# Selected configuration interaction with a rigorous bound on everything left out: 6 electrons in 5 orbitals of [CH₂=N···H···NO]⁻ with H1 1.42 Å from N2 and 1.18 Å from N6

The reacting complex [CH₂=N···H···NO]⁻, with H1 1.42 Å from N2 and 1.18 Å from N6, in a straight line. Bond lengths in Å: N6–O 1.20. We keep 6 electrons in 5 localized RHF/6-31G* orbitals, and freeze the other 26. Filled in the mean field: 1 = σ(H1–N6), 2 = sp(N6), 3 = π(N6–O). Empty: 4 = π*(N6–O), 5 = σ*(N2–H1–N6). The exchange integrals (pq|pq) listed below are rounded up, to keep the repulsion positive.

H = Σ h_pq E_pq + ½ Σ (pq|rs) (E_pq E_rs − δ_qr E_ps), where E_pq = a†_p↑ a_q↑ + a†_p↓ a_q↓. It is defined by these rounded integrals, in millihartree, with h_pq = h_qp and (pq|rs) = (qp|rs) = (rs|pq). Any others are zero.
h11 = −3193, h22 = −3070, h33 = −2609, h44 = −2620, h55 = −1682, h12 = −179, h15 = −483, h34 = −406
(11|11) = 784, (11|22) = 535, (11|33) = 423, (11|44) = 530, (11|55) = 610, (22|22) = 785, (22|33) = 434, (22|44) = 557, (22|55) = 414, (33|33) = 586, (33|44) = 557, (33|55) = 334, (44|44) = 618, (44|55) = 403, (55|55) = 636
(12|12) = 30, (13|13) = 19, (14|14) = 43, (15|15) = 140, (23|23) = 23, (24|24) = 59, (25|25) = 22, (34|34) = 173, (35|35) = 6, (45|45) = 15
(11|12) = 18, (11|15) = 92, (11|25) = 30, (11|34) = 129, (22|12) = 20, (22|15) = 132, (22|25) = −17, (22|34) = 141, (33|12) = −9, (33|15) = 77, (33|25) = −13, (33|34) = −70, (44|12) = 10, (44|15) = 119, (44|25) = −4, (44|34) = 31, (55|12) = 2, (55|15) = −36, (55|25) = 33, (55|34) = 83
(12|15) = 13, (12|25) = 18, (12|34) = 15, (13|14) = 27, (13|23) = 9, (13|24) = 16, (13|35) = 8, (13|45) = 14, (14|23) = 16, (14|24) = 28, (14|35) = 12, (14|45) = 22, (15|25) = −12, (15|34) = 44, (23|24) = 35, (23|35) = 3, (23|45) = 7, (24|35) = 6, (24|45) = 13, (25|34) = 6, (35|45) = 8

Proved bounds are rounded outwards, and the gaps between them come from the printed numbers. Means, estimates and other approximate numbers below are rounded one at a time, so a list of them can miss its exact total in the last digit, and one that shows as zero may just be small.

Let E be the lowest energy of 6 electrons with total spin 0. Diagonalizing H among a few configurations gives an upper bound, and second-order perturbation theory estimates what the others add. The aim is to turn that estimate into a lower bound, without using any matrix element between two of the others. Write n1 = E_11, T12 = E_12 + E_21 and so on.

## A cheap bound that depends only on the occupations

Let δn = n − (2, 2, 2, 0, 0), and let X_pq be δn_p for p = q and T_pq for p < q. Let W = ½ Σ (pq|rs) X_pq X_rs, summed over p ≤ q and r ≤ s. Then H − W is a one-electron operator, which is h plus the mean field's Hartree potential, less its Hartree energy and the self-interaction ½ Σ (pr|rq) E_pq:
H − W = −10608 − 217 δn1 − 21.5 δn2 − 126.5 δn3 + 214 δn4 + 624.5 δn5 − 152.5 T12 + 67 T15 − 22.5 T25 − 21.5 T34
Completing the square on each T in W leaves a screened repulsion between the δn alone. Rounded, with its diagonal lowered until an exact Cholesky factorization shows that W − W′ is a sum of squares, it is
W′ = 274.5 δn1² + 289 δn2² + 239.5 δn3² + 254.5 δn4² + 247 δn5² + 431 δn1 δn2 + 412 δn1 δn3 + 430 δn1 δn4 + 484 δn1 δn5 + 429 δn2 δn3 + 459 δn2 δn4 + 426 δn2 δn5 + 483 δn3 δn4 + 392 δn3 δn5 + 416 δn4 δn5
Squaring a_p ± a_q and its adjoint shows that ±T_pq is at most n_p + n_q, at most 4 − n_p − n_q, and so at most 2. Bound each T in H − W by the first of these if the mean field puts fewer than two electrons in p and q, by the second if it puts more, and otherwise by 2. Then H ≥ M, where
M = −10830 − 64.5 δn1 + 131 δn2 − 126.5 δn3 + 214 δn4 + 624.5 δn5 + W′

From here on, write the occupations in a row, and measure energies from that of the mean-field determinant 22200, which is −10165. M is −665 there, so it is a poor bound by itself. But it is positive for most occupations, and only eight of the 45 ways to occupy the orbitals with this spin have M ≤ 0:
22200: −665, 22110: −313.5, 21210: −497.5, 21201: −61.5, 21120: −150, 20220: −161, 12210: −287.5, 11220: −69

## Completing the square on the coupling

Let P project on some chosen occupations, with all their spin couplings, and Q on the rest. Take an energy L below the M of all the rest, and let D = Q (M − L) Q and C = Q H P. Then
H − L = (D + C)† D⁻¹ (D + C) + Q (H − M) Q + [P (H − L) P − C† D⁻¹ C].
The first two terms are nonnegative, so E ≥ L whenever the small matrix in brackets is. That matrix is second-order perturbation theory, with M in its denominators in place of the true energies. In each round below, the matrix in brackets was checked to be positive in exact arithmetic, and the upper bound, which is the lowest eigenvalue of PHP rounded up, was checked too. We stop if the two bounds differ by less than 1 millihartree plus 12% of the upper bound's size. Start with P as the occupations just listed.

## Round 1

P has eight states. The upper bound is −4.6, and the highest L that works is −179.9. The lowest eigenvector x of the matrix in brackets has its main weights of about 0.97 on 22200 and 0.03 on 22110.
For the main occupations outside P, the table shows the length v of the part of Hx that has them, the mean energy H̄ of that part, and how much it lowers the energy of x in perturbation theory and in the bound. The table has up to ten of them, those for which its last column is largest.

| occupations | v | H̄ | M | v²/(H̄ − L) | v²/(M − L) |
| --- | --- | --- | --- | --- | --- |
| 22020 | 195.8 | 810 | 60 | 38.7 | 159.8 |
| 21111 | 14.2 | 1153 | 284 | 0.2 | 0.4 |
| 20202 | 21.7 | 2341 | 762 | 0.2 | 0.5 |
| 12201 | 15.7 | 1078 | 61.5 | 0.2 | 1.0 |
| 12111 | 87.0 | 1534 | 419 | 4.4 | 12.6 |
| 12021 | 13.7 | 1827 | 798.5 | 0.1 | 0.2 |
| 11202 | 17.8 | 1989 | 680 | 0.1 | 0.4 |
| 02220 | 35.8 | 1238 | 288 | 0.9 | 2.7 |
| 02202 | 137.5 | 2076 | 863 | 8.4 | 18.1 |
| 02112 | 25.3 | 2548 | 1226.5 | 0.2 | 0.5 |

Summed over everything outside P, with unrounded values, the energy of x is lowered by about 53.5 in perturbation theory and by 196.4 in the bound.
In the table, the difference is largest for 22020, so move that into P.

## Round 2

P has nine states. The upper bound is −39.9, and the highest L that works is −74.6. The lowest eigenvector x of the matrix in brackets has its main weights of about 0.96 on 22200 and 0.04 on 22020.

| occupations | v | H̄ | M | v²/(H̄ − L) | v²/(M − L) |
| --- | --- | --- | --- | --- | --- |
| 21111 | 14.2 | 1129 | 284 | 0.2 | 0.6 |
| 20202 | 21.0 | 2341 | 762 | 0.2 | 0.5 |
| 12201 | 5.5 | 1078 | 61.5 | 0.0 | 0.2 |
| 12111 | 67.6 | 1493 | 419 | 2.9 | 9.3 |
| 12021 | 15.6 | 1827 | 798.5 | 0.1 | 0.3 |
| 11202 | 17.1 | 1989 | 680 | 0.1 | 0.4 |
| 02220 | 36.9 | 1238 | 288 | 1.0 | 3.8 |
| 02202 | 137.0 | 2076 | 863 | 8.7 | 20.0 |
| 02022 | 26.8 | 2764 | 1612 | 0.3 | 0.4 |
| 00222 | 7.3 | 2971 | 1331 | 0.0 | 0.0 |

Summed over everything outside P, with unrounded values, the energy of x is lowered by about 13.6 in perturbation theory and by 35.6 in the bound.
In the table, the difference is largest for 12111, 02220 and 02202, so move those into P.

## Round 3

P has 13 states. The upper bound is −52.1, and the highest L that works is −62.0. The lowest eigenvector x of the matrix in brackets has its main weights of about 0.93 on 22200 and 0.04 on 22020.

| occupations | v | H̄ | M | v²/(H̄ − L) | v²/(M − L) |
| --- | --- | --- | --- | --- | --- |
| 21111 | 7.6 | 1160 | 284 | 0.0 | 0.2 |
| 21021 | 7.0 | 1625 | 651.5 | 0.0 | 0.1 |
| 20202 | 21.6 | 2341 | 762 | 0.2 | 0.6 |
| 12201 | 34.8 | 1078 | 61.5 | 1.1 | 9.8 |
| 12021 | 20.0 | 1827 | 798.5 | 0.2 | 0.5 |
| 11202 | 49.8 | 1989 | 680 | 1.2 | 3.3 |
| 02112 | 28.1 | 2548 | 1226.5 | 0.3 | 0.6 |
| 02022 | 50.0 | 2764 | 1612 | 0.9 | 1.5 |
| 01221 | 4.2 | 1830 | 699.5 | 0.0 | 0.0 |
| 00222 | 13.0 | 2971 | 1331 | 0.1 | 0.1 |

Summed over everything outside P, with unrounded values, the energy of x is lowered by about 4.0 in perturbation theory and by 16.8 in the bound.
In the table, the difference is largest for 12201 and 11202, so move those into P.

## Round 4

P has 15 states. The upper bound is −52.9, and the highest L that works is −56.2. The lowest eigenvector x of the matrix in brackets has its main weights of about 0.94 on 22200 and 0.04 on 22020.

Summed over everything outside P, with unrounded values, the energy of x is lowered by about 1.6 in perturbation theory and by 3.4 in the bound.
The two bounds are now close, so stop here.

## Result

So −10221.2 ≤ E ≤ −10217.9 is proved for this Hamiltonian. The window is 3.3 millihartree wide, against the 52.9 by which the upper bound lies below the mean-field determinant. Diagonalizing in floating point gives E ≈ −10219.5, which isn't part of the proof.